Building a superpotential for the Buckingham polarization potential, one function at a time

In the continuum in three dimensions, H = −∇² + V(r) (ħ = 1, mass ½), with V(r) = −300/(1 + r²)². Bound the lowest level E with ℓ = 2 and with ℓ = 4 by factorizing H. Errors are relative to the binding energy.

Bounds are rounded outwards (lower ones down, upper ones up). Errors come from the printed numbers, unless stated otherwise; those marked "under" are worst cases, rounded up.

For ℓ = 2 and any φ(r), let A = d/dr − 3/r + φ. On reduced radial functions H = A†A + L, where L = V + φ′ + 6φ/r − φ², so E ≥ inf L (Barta), as A†A ≥ 0. If the solution of Au = 0 has a finite norm and energy, it gives the upper bound ⟨L⟩. Maximizing inf L is a convex problem. Of 27 candidate terms, each step adds the one that does best and can be rounded and proved in interval arithmetic, with near ties going to the shorter formula. A few of the others, picked by rank, are compared with it, using unrounded and uncertified optima. The tables give each step's bounds, L at a few radii, and the time to round and prove the lower bound. Errors are measured from the middle of the node count's interval.

1. Alone, r/(1 + r²) leaves an error of 0.87%. Using r e^(−r²) instead would make it 1.8 times as large, and using r/√(0.25 + r²) instead would make it 2.7 times as large. With φ = 21.7r/(1 + r²), L = 151.9/(1 + r²) − 300/(1 + r²)² − 514.29r²/(1 + r²)² ≥ −153.3, tightest at r ≈ 0.43. Here u = r³ (1 + r²)^(−10.85).
2. Adding r/√(1 + r²) removes 97% of the error. That gain would be 75% as large with r e^(−4r²), under 1% with 1/√r and under 1% with a constant. With φ = 12.6r/(1 + r²) + 8.541r/√(1 + r²), L = 59.787/√(1 + r²) + 88.2/(1 + r²) − 72.948681r²/(1 + r²) − 223.7742r²/(1 + r²)^(3/2) − 300/(1 + r²)² − 183.96r²/(1 + r²)² ≥ −152.019, tightest at r ≈ 0.51. Here u = r³ (1 + r²)^(−6.3) exp(−8.541√(1 + r²)).
3. Adding r e^(−r²) removes 99% of the error. That gain would be 87% as large with r/√(0.25 + r²), 64% with e^(−r) and 57% with 1/r. With φ = 13.97r/(1 + r²) + 8.3105r/√(1 + r²) − 1.13514r e^(−r²), φ′ = −13.97(1 + r)(r − 1)/(1 + r²)² + 8.3105/(1 + r²)^(3/2) + 1.13514(2r² − 1)e^(−r²) and L ≥ −151.9843, tightest at r ≈ 0.35 and 0.61.

A validated node count gives −151.983862 < E < −151.983861.
step | lower | error | upper | error | L(0.2) | L(0.3) | L(0.42) | L(0.56) | L(0.8) | time
1 | −153.3 | 0.87% | −151.924 | 0.039% | −150.3 | −152.1 | −153.2 | −151.7 | −141.3 | 20 ms
2 | −152.019 | 0.023% | −151.983790 | 0.000047% | −151.982 | −151.977 | −152.003 | −152.009 | −151.507 | 70 ms
3 | −151.9843 | 0.00029% | −151.9838608 | under 8×10⁻⁷% | −151.98362 | −151.98422 | −151.98419 | −151.98419 | −151.9706 | 0.2 s

Refitting without one term multiplies the final unrounded error by 790 (r/(1 + r²)), 1700 (r/√(1 + r²)) and 75 (r e^(−r²)).

For ℓ = 4, L = V + φ′ + 10φ/r − φ².

1. Alone, r/(1 + r²) leaves an error of 1.7%. Using r e^(−r) instead would make it 1.8 times as large, and using r e^(−r²) instead would make it 3.0 times as large. With φ = 20.4r/(1 + r²), L = 224.4/(1 + r²) − 300/(1 + r²)² − 456.96r²/(1 + r²)² ≥ −86.2, tightest at r ≈ 0.59. Here u = r⁵ (1 + r²)^(−10.2).
2. Adding r/√(4 + r²) removes 99% of the error. That gain would be 95% as large with r/(4 + r²). With φ = 16.27r/(1 + r²) + 6.592r/√(4 + r²), L = 72.512/√(4 + r²) + 178.97/(1 + r²) − 43.454464r²/(4 + r²) − 214.50368r²/((1 + r²)√(4 + r²)) − 6.592r²/(4 + r²)^(3/2) − 300/(1 + r²)² − 297.2529r²/(1 + r²)² ≥ −84.775, tightest at r ≈ 0 and 0.66. Here u = r⁵ (1 + r²)^(−8.135) exp(−6.592√(4 + r²)).
3. Adding r/(4 + r²) removes 98% of the error. That gain would be 99% as large with r e^(−0.25r²). With φ = 16.392r/(1 + r²) + 7.66r/√(4 + r²) − 2.61804r/(4 + r²), φ′ = −16.392(1 + r)(r − 1)/(1 + r²)² + 30.64/(4 + r²)^(3/2) + 2.61804(2 + r)(r − 2)/(4 + r²)² and L ≥ −84.76321, tightest at r ≈ 0.48 and 0.81.

A validated node count gives −84.7629305 < E < −84.7629304.
step | lower | error | upper | error | L(0.3) | L(0.45) | L(0.59) | L(0.75) | L(1) | time
1 | −86.2 | 1.7% | −84.681 | 0.097% | −81.2 | −84.8 | −86.1 | −84.5 | −77.0 | 20 ms
2 | −84.775 | 0.014% | −84.762917 | 0.000016% | −84.759 | −84.762 | −84.772 | −84.769 | −84.645 | 90 ms
3 | −84.76321 | 0.00033% | −84.76293038 | under 2×10⁻⁷% | −84.76196 | −84.76319 | −84.76303 | −84.76312 | −84.75983 | 0.1 s

At step 3 the dual optimum (uncertified), the lowest-energy distribution that these terms can't rule out, puts probabilities 0.64 and 0.36 at r ≈ 0.494 and 0.793. Its ⟨r⟩ ≈ 0.602 and ⟨V⟩ ≈ −165 compare with the true 0.601 and −165.

These factorizations alone put the excitation energy between 67.22065 and 67.22137.